Rotational levels of ⁸⁵Rb⁹Be up to J = 80

For the ²Σ⁺ state of ⁸⁵Rb⁹Be, with electron spin ignored, let ρ = r/(3.644 Å) > 0 be the scaled bond length and z = 1 − 1/ρ. At rotational quantum number J, in cm⁻¹,

H_J = 0.1558(−d²/dρ² + J(J + 1)/ρ²) + V, V = 28190z² − 55200z³ − 24000z⁴ + 23300z⁵ + 520000z⁶.

The constant B = 0.1558 belongs to the reduced mass 8.1474 u. V was fitted to B3LYP/def2-TZVPP energies from 3.21 to 4.54 Å (rms error 0.4 cm⁻¹ about its unrounded minimum) and made to keep a single well outside that range; the rounded numbers define H_J.

Bound the lowest eigenvalue E(J) for J ≤ 80, and the rotational constant B₀ = 0.1558⟨1/ρ²⟩ of the J = 0 state. All claims are about this model, not about experiment.

Bounds, including the coefficients of linear ones, the range of B₀'s percentage change and any figure marked "at least", are rounded outwards (lower ones down, upper ones up). Gaps and percentages come from the printed numbers.

By Sturm's theorem V ≥ 14357(z − 0.001)² − 0.03 for all z < 1. The right side is Kratzer's potential, 14357/ρ² − 28685.29/ρ + 14328.27. Its 1/ρ² term joins the centrifugal one, leaving a Coulomb problem at any J. With g = 14357/0.1558 = 92150.1926 and n = ½ + √(g + (J + ½)²),

E(J) ≥ 14357·0.999²·(1 − g/n²) − 0.03.

At J = 0, n = 304.062914 and E ≥ 47.0; at J = 80, n = 314.554840 and E ≥ 983.8. The curve 13700(z + 0.006)² − 1, also under V and with its own g = 87933.2478, gives a lower bound β on the next level when n is raised by 1.

Trial functions ρ^p exp(−bρ) have rational moments. For J = 0 take p = 422.5 and b = 420, so that (845 − k)⟨zᵏ⁺¹⟩ = (5 − 2k)⟨zᵏ⟩ + k⟨zᵏ⁻¹⟩ and ⟨z⟩ = 0.00592, ⟨z²⟩ = 0.0012059, ⟨z³⟩ = 1.55×10⁻⁵, ⟨z⁴⟩ = 4.28×10⁻⁶, ⟨z⁵⟩ = 5.83×10⁻⁸ and ⟨z⁶⟩ = 2.51×10⁻⁸. The kinetic energy is 0.1558·420²/844 = 32.563 and ⟨V⟩ = 33.993 − 0.854 − 0.103 + 0.001 + 0.013. The sum ε, rounded up below, is an upper bound, and with the variance σ² Temple's lower bound is ε − σ²/(β − ε).

J | Kratzer's bound | p | b | ε | σ² | β | Temple's bound
0 | 47.0 | 422.5 | 420 | 65.62 | 29.8 | 138.2 | 65.20
20 | 111.7 | 418.5 | 415 | 130.21 | 30.6 | 203.1 | 129.78
40 | 296.4 | 411.3 | 405 | 316.05 | 31.3 | 388.3 | 315.61
60 | 591.7 | 397 | 386 | 617.77 | 33.0 | 684 | 617.26
80 | 983.8 | 375.4 | 358 | 1025.92 | 35.0 | 1075.8 | 1025.21

At J = 80 the gap between the bounds, relative to the rotational energy 960.3, is 4.4% with Kratzer's curve (200 ms) and 0.074% with Temple's (70 ms, given β). Mixing in the powers ρ^(p−2) to ρ^(p+2) gives [1025.8034, 1025.8075], or 0.00043% (4 ms, given β, p and b), and with ρ^(p−4) to ρ^(p+4) the gap is 1.9×10⁻⁶% (6 ms). Those nine functions give 65.536925 ≤ E(0) ≤ 65.536932, 130.126235 ≤ E(20) ≤ 130.126241, 315.960035 ≤ E(40) ≤ 315.960043, 617.675151 ≤ E(60) ≤ 617.675160 and 1025.807105 ≤ E(80) ≤ 1025.807123.

H_J is linear in λ = J(J + 1), so E is a minimum of linear functions and concave in λ. It lies above the chord from λ = 0 to 6480, and below the line given by the J = 0 trial function, whose ⟨1/ρ²⟩ is 840²/(845·844). For all 81 values of J at once,

65.536 + 0.148189λ ≤ E(J) ≤ 65.62 + 0.154145λ.

At J = 40 (λ = 1640) this reads 308.56596 ≤ E ≤ 318.4178. The chord loses 7.4 there, against 20 for Kratzer's curve.

B₀ is the slope at λ = 0, so it lies between the slopes of the chords on either side. The operator is just as well defined for the unphysical λ = ±¼. Thirteen functions give E ≥ 65.498391991 at λ = −¼, E ≤ 65.536930688 at 0 and E ≥ 65.575469257 at ¼, so 0.15415427 ≤ B₀ ≤ 0.15415479. Zero-point motion thus changes the rotational constant of ⁸⁵Rb⁹Be by −1.057% to −1.055%. Dunham's first-order estimate, with ω = 2√(0.1558·28190) and a₁ = −55200/28190 − 2, is B + 3B²(1 + a₁)/ω = 0.1541748, too high by at least 1.9×10⁻⁵.

Concavity also makes the rigid rotor E(0) + B₀λ an upper bound. Its certified excess, beside the usual centrifugal estimate (0.1558²/28190)λ², is:

J | excess | estimate
20 | [0.15547, 0.15571] | 0.15189
40 | [2.38988, 2.39076] | 2.3159
60 | [12.0663, 12.0684] | 11.535
80 | [38.6494, 38.6529] | 36.16

At J = 80 the estimate is too low by at least 2.4.

Gaps and ratios use the printed bounds unless stated. Intermediate decimals and uncertified values are each rounded from full precision.